Ising model on the hcp lattice, with J₁, J₁′, J₃, Y and h

The infinite hcp lattice consists of the integer points (x, y, z) with x − y ≡ 0 mod 3 for even z and x − y ≡ 1 mod 3 for odd z, with metric R² = x² + xy + y² + 2z². Each site has a spin σ = ±1, and H = Σ J σᵢσⱼ + Σ Y σᵢσⱼσₖσₗ − Σ h σᵢ, counting each pair once, with couplings labelled by symmetry class. Y acts on every image of the regular tetrahedron (2,−1,0), (0,0,0), (1,1,0), (1,0,1) (2 per site).

class | R² | example | pairs per site
1 | 3 | (0,0,0) to (1,1,0), Δz = 0 | 3
1′ | 3 | (0,0,0) to (1,0,1), Δz = ±1 | 3
3 | 8 | (0,0,0) to (0,0,2) | 1

Bound the ground-state energy per site, E₀, for (J₁, J₁′, J₃, Y, h) = (−5, 3, 2, 1, 19), (3, 1, −2, 1, 4), (3, 2, −1, 1, 9), (3, 1, 2, 1, 24) and (4, 3, 2, −1, 17).

With spatial averages M = ⟨σ⟩, C = ⟨σᵢσⱼ⟩ and U = ⟨σᵢσⱼσₖσₗ⟩, the energy per site is E = 3J₁C₁ + 3J₁′C₁′ + J₃C₃ + 2YU − hM. An inequality that holds in every state of a small cluster can be averaged over all the cluster's symmetry images. That makes it a linear constraint on these moments in any configuration, periodic or not. Below, a, b, c, … are the values on a cluster's sites, in order, and brackets give the classes of their pairs. Each step adds a constraint that the last optimum violates, and minimizes E again. The steps were picked from a wider search, with the final certificate known.

For (−5, 3, 2, 1, 19), E = −19M − 15C₁ + 9C₁′ + 2C₃ + 2U. Term by term, E ≥ −47 at the moments (M, C₁, C₁′, C₃, U) = (1, 1, −1, −1, −1).
On the pair a (0,0,0), b (1,0,1) [in class 1′], L₁ = ⟨(1−a)(1−b)⟩ = 1 − 2M + C₁′ ≥ 0. It was −2 at the last optimum; now linear programming gives E ≥ −29 at (1, 1, 1, −1, −1).
On (0,0,0), (0,0,2) [in class 3], L₂ = ⟨(1−a)(1−b)⟩ = 1 − 2M + C₃ ≥ 0. It was −2; now E ≥ −28 at (0, 1, −1, −1, −1).
On the triangle a (0,0,0), b (1,0,1), c (0,0,2) [ab, bc in class 1′; ac in 3], ⟨(a+b+c)²⟩ = 3 + 4C₁′ + 2C₃ ≥ 1, as the sum is odd, so L₃ = 1 + 2C₁′ + C₃ ≥ 0. It was −2; now E ≥ −27 at (1/3, 1, −1/3, −1/3, −1).
On the regular tetrahedron a (2,−1,0), b (0,0,0), c (1,1,0), d (1,0,1), add these lines, whose means follow the arrows:
  −(ab + ac + bc) → −3C₁
  −(ad + bd + cd) → −3C₁′
  3abcd → 3U
Over 2⁴ states the least sum is −3, so L₄ = 1 − C₁ − C₁′ + U ≥ 0. It was −2/3; now E ≥ −77/3 at (1/3, 1, −1/3, −1/3, −1/3).
The certificate is E + 77/3 = (26/3)L₁ + (5/6)L₂ + (7/6)L₃ + 2L₄ + 13(1 − C₁), in which no term is negative. From above, a search of periodic cells suggests σ = −1 only where z ≡ 0 mod 3 (6-site cell). Per cell 0 of 18, 12 of 18 and 4 of 6 pairs are antiparallel, which matches the optimum, so E₀ = −77/3.
Relative to the ordering energy (a uniformly random configuration’s energy minus this one’s), 77/3, the gap went 83%, 13%, 9.1%, 5.2%, 0, and dropping one constraint reopens it to 68% (L₁), 3.2% (L₂), 9.1% (L₃) or 5.2% (L₄). For general couplings the multipliers are (3J₁′ − 2J₃ + 2Y + h)/3 on L₁, (4J₃ + h − 6J₁′ − 4Y)/6 on L₂, (6J₁′ + 2J₃ + 4Y − h)/6 on L₃, 2Y on L₄ and −3J₁ − 2Y on (1 − C₁). Varying h alone, the proof holds for 14 ≤ h ≤ 26. Below 14 the structure is beaten by σ = −1 only where z ≡ 0 mod 2 (2-site cell), with moments (0, 1, −1, 1, −1). Above 26 it is beaten by σ = +1 everywhere, with moments (1, 1, 1, 1, 1).

For (3, 1, −2, 1, 4), E = −4M + 9C₁ + 3C₁′ − 2C₃ + 2U. With L₁ to L₄, E ≥ −16 at (0, −1, −1, 1, −1).
On (0,0,0), (1,1,0), (−1,2,0) [all pairs in class 1], (a+b+c)² ≥ 1 gives L₅ = 1 + 3C₁ ≥ 0. It was −2; now E ≥ −10 at (0, −1/3, −1, 1, −1).
On (0,0,0), (1,1,0), (1,0,1) [ab in 1; ac, bc in 1′], (a+b+c)² ≥ 1 gives L₆ = 1 + C₁ + 2C₁′ ≥ 0. It was −4/3; now E ≥ −28/3 at (1/3, −1/3, −1/3, 1, −1).
On the regular tetrahedron a (2,−1,0), b (0,0,0), c (1,1,0), d (1,0,1) [ab, ac, bc in 1; ad, bd, cd in 1′], ⟨(a+b+c+d−1)²⟩ = 5 − 8M + 6C₁ + 6C₁′ ≥ 1, so L₇ = 2 − 4M + 3C₁ + 3C₁′ ≥ 0. It was −4/3; now E ≥ −8 at (1/2, −1/3, 1/3, 1, −1).
On (0,0,0), (1,1,0) [in class 1], L₈ = ⟨(1−a)(1−b)⟩ = 1 − 2M + C₁ ≥ 0. It was −1/3, but (1/3, −1/3, 1/9, 1, −1) still reaches −8.
On the regular tetrahedron a (2,−1,0), b (0,0,0), c (1,1,0), d (1,0,1) [ab, ac, bc in 1; ad, bd, cd in 1′; abcd in U], ⟨(1−a)(1−b)(1−c)(1−d) + (1+a)(1+b)(1+c)(1+d)⟩ = 2 + 6C₁ + 6C₁′ + 2U, so L₉ = 1 + 3C₁ + 3C₁′ + U ≥ 0. It was −2/3; now E ≥ −22/3 at (1/3, −1/3, 1/3, 1, −1).
On the sites of L₄, add:
  2d − 2(a + b + c) → −4M
  ab + ac + bc → 3C₁
  −(ad + bd + cd) → −3C₁′
  abcd → U
Over 2⁴ states the least sum is −3, so L₁₀ = 3 − 4M + 3C₁ − 3C₁′ + U ≥ 0. It was −4/3; now E ≥ −20/3 at (1/3, −1/3, 1/9, 1, −1/3).
The certificate is E + 20/3 = (2/3)L₅ + L₈ + (3/2)L₉ + (1/2)L₁₀ + 2(1 − C₃). Take σ = −1 only where y ≡ 0 mod 3 (6-site cell). Per cell 12 of 18, 8 of 18 and 0 of 6 pairs are antiparallel, which matches the optimum, so E₀ = −20/3.
Relative to the ordering energy, 20/3, the gap went 140%, 50%, 40%, 20%, 20%, 10%, 0, and dropping one constraint reopens it to 20% (L₅), 20% (L₉) or 10% (L₁₀). Dropping just L₈ costs nothing. The simpler choice of σ = −1 only where x + y + z ≡ 0 mod 2 (4-site cell) has moments (0, −1/3, 1/3, 1, −1), so the certificate's nonzero term is L₈ = 2/3, and it lies 2/3 above the lower bound.

For (3, 2, −1, 1, 9), E = −9M + 9C₁ + 6C₁′ − C₃ + 2U. With L₁ to L₁₀, E ≥ −15/2 at (1/2, 0, 0, 1, −1).
The certificate is E + 15/2 = (9/8)L₁ + 3L₈ + (29/16)L₉ + (3/16)L₁₀ + (1 − C₃). Take σ = −1 only at (0,0,0), (0,2,1), with periods (0,0,2), (2,2,0), (−2,4,0) (8-site cell, D0₁₉ order). Per cell 12 of 24, 12 of 24 and 0 of 8 pairs are antiparallel, which matches the optimum, so E₀ = −15/2.
Relative to the ordering energy, 15/2, dropping one constraint reopens the gap to 10% (L₉). Dropping just L₁, L₈ or L₁₀ costs nothing. As C₁ = −(3/4)L₁ + L₈ + (1/8)L₉ − (1/8)L₁₀, any configuration within ε of E₀ has −(2/3)ε ≤ C₁ ≤ (1/3)ε.

For (3, 1, 2, 1, 24), E = −24M + 9C₁ + 3C₁′ + 2C₃ + 2U. With L₁ to L₁₀, E ≥ −14 at (1/2, 0, 0, 0, −1).
On the triangular bipyramid a (1,0,−1), b (2,−1,0), c (0,0,0), d (1,1,0), e (1,0,1) [bc, bd, cd in 1; ab, ac, ad, be, ce, de in 1′; ae in 3], ⟨(a+b+c+d+e−2)²⟩ = 9 − 20M + 6C₁ + 12C₁′ + 2C₃ ≥ 1, so L₁₁ = 4 − 10M + 3C₁ + 6C₁′ + C₃ ≥ 0. It was −1; now E ≥ −64/5 at (3/5, 1/5, 1/5, 1/5, −3/5).
The certificate is E + 64/5 = (3/2)L₁ + (4/5)L₂ + (3/20)L₄ + (37/20)L₁₀ + (6/5)L₁₁. Take σ = −1 only where 2x − z ≡ 0 mod 5 (10-site cell). Per cell 12 of 30, 12 of 30 and 4 of 10 pairs are antiparallel, which matches the optimum, so E₀ = −64/5.
Relative to the ordering energy, 64/5, the gap went 9.4%, 0, and dropping one constraint reopens it to 9.4% (L₂), 0.45% (L₄), 4.9% (L₁₀) or 9.4% (L₁₁). Dropping just L₁ costs nothing. The simpler choice of σ = −1 only at (0,0,0), (0,2,1), with periods (0,0,2), (2,2,0), (−2,4,0) (8-site cell, D0₁₉ order) has moments (1/2, 0, 0, 1, −1), so the certificate's nonzero term is L₂ = 1, and it lies (4/5)·1 = 4/5 above the lower bound.

For (4, 3, 2, −1, 17), E = −17M + 12C₁ + 9C₁′ + 2C₃ − 2U. With L₁ to L₁₁, E ≥ −34/3 at (1/3, −1/3, 1/9, −1/3, 1).
On the sites of L₄, add:
  −2(a + b + c + d) → −8M
  ab + ac + bc → 3C₁
  ad + bd + cd → 3C₁′
  −abcd → −U
Over 2⁴ states the least sum is −3, so L₁₂ = 3 − 8M + 3C₁ + 3C₁′ − U ≥ 0. It was −4/3; now E ≥ −10 at (1/7, −1/3, −1/7, −5/7, 3/7).
On the sites of L₁₁, ⟨(a+b+c+d+e)²⟩ = 5 + 6C₁ + 12C₁′ + 2C₃ ≥ 1, so L₁₃ = 2 + 3C₁ + 6C₁′ + C₃ ≥ 0. It was −4/7; now E ≥ −88/9 at (1/9, −1/3, −1/27, −7/9, 1).
On the sites of L₉, ⟨(1−a)(1−b)(1−c)(1+d) + (1+a)(1+b)(1+c)(1−d)⟩ = 2 + 6C₁ − 6C₁′ − 2U, so L₁₄ = 1 + 3C₁ − 3C₁′ − U ≥ 0. It was −8/9; now E ≥ −48/5 at (1/5, −1/3, −1/15, −3/5, 1/5).
The certificate is E + 48/5 = (13/10)L₂ + (13/10)L₇ + (23/20)L₁₂ + (7/10)L₁₃ + (17/20)L₁₄. Take σ = −1 only where 2x − z ≡ 0, 1 mod 5 (10-site cell). Per cell 20 of 30, 16 of 30 and 8 of 10 pairs are antiparallel, which matches the optimum, so E₀ = −48/5.
Relative to the ordering energy, 48/5, the gap went 18%, 4.2%, 1.9%, 0, and dropping one constraint reopens it to 4.2% (L₁₂), 4.2% (L₁₃) or 1.9% (L₁₄). Dropping just L₂ or L₇ costs nothing. For general couplings the multipliers are (8J₃ + 8Y + h − 4J₁′)/10 on L₂, (10J₁ − 4J₁′ − 2J₃ + 28Y + h)/10 on L₇, (6J₁′ + h − 10J₁ − 2J₃ − 32Y)/20 on L₁₂, (4J₁′ + 2J₃ − 8Y − h)/10 on L₁₃ and (10J₁ − 6J₁′ + 2J₃ − 8Y − h)/20 on L₁₄. Varying h alone, the proof holds for 4 ≤ h ≤ 24. Below 4 the structure is beaten by σ = −1 only where x + y ≡ 0 mod 2 (4-site cell, B19 order), with moments (0, −1/3, −1/3, 1, 1). Above 24 it is beaten by σ = −1 only where x + y − z ≡ 0 mod 3 (6-site cell), with moments (1/3, −1/3, 1/9, −1/3, −1/3).

The searches whose results were kept took 1 s.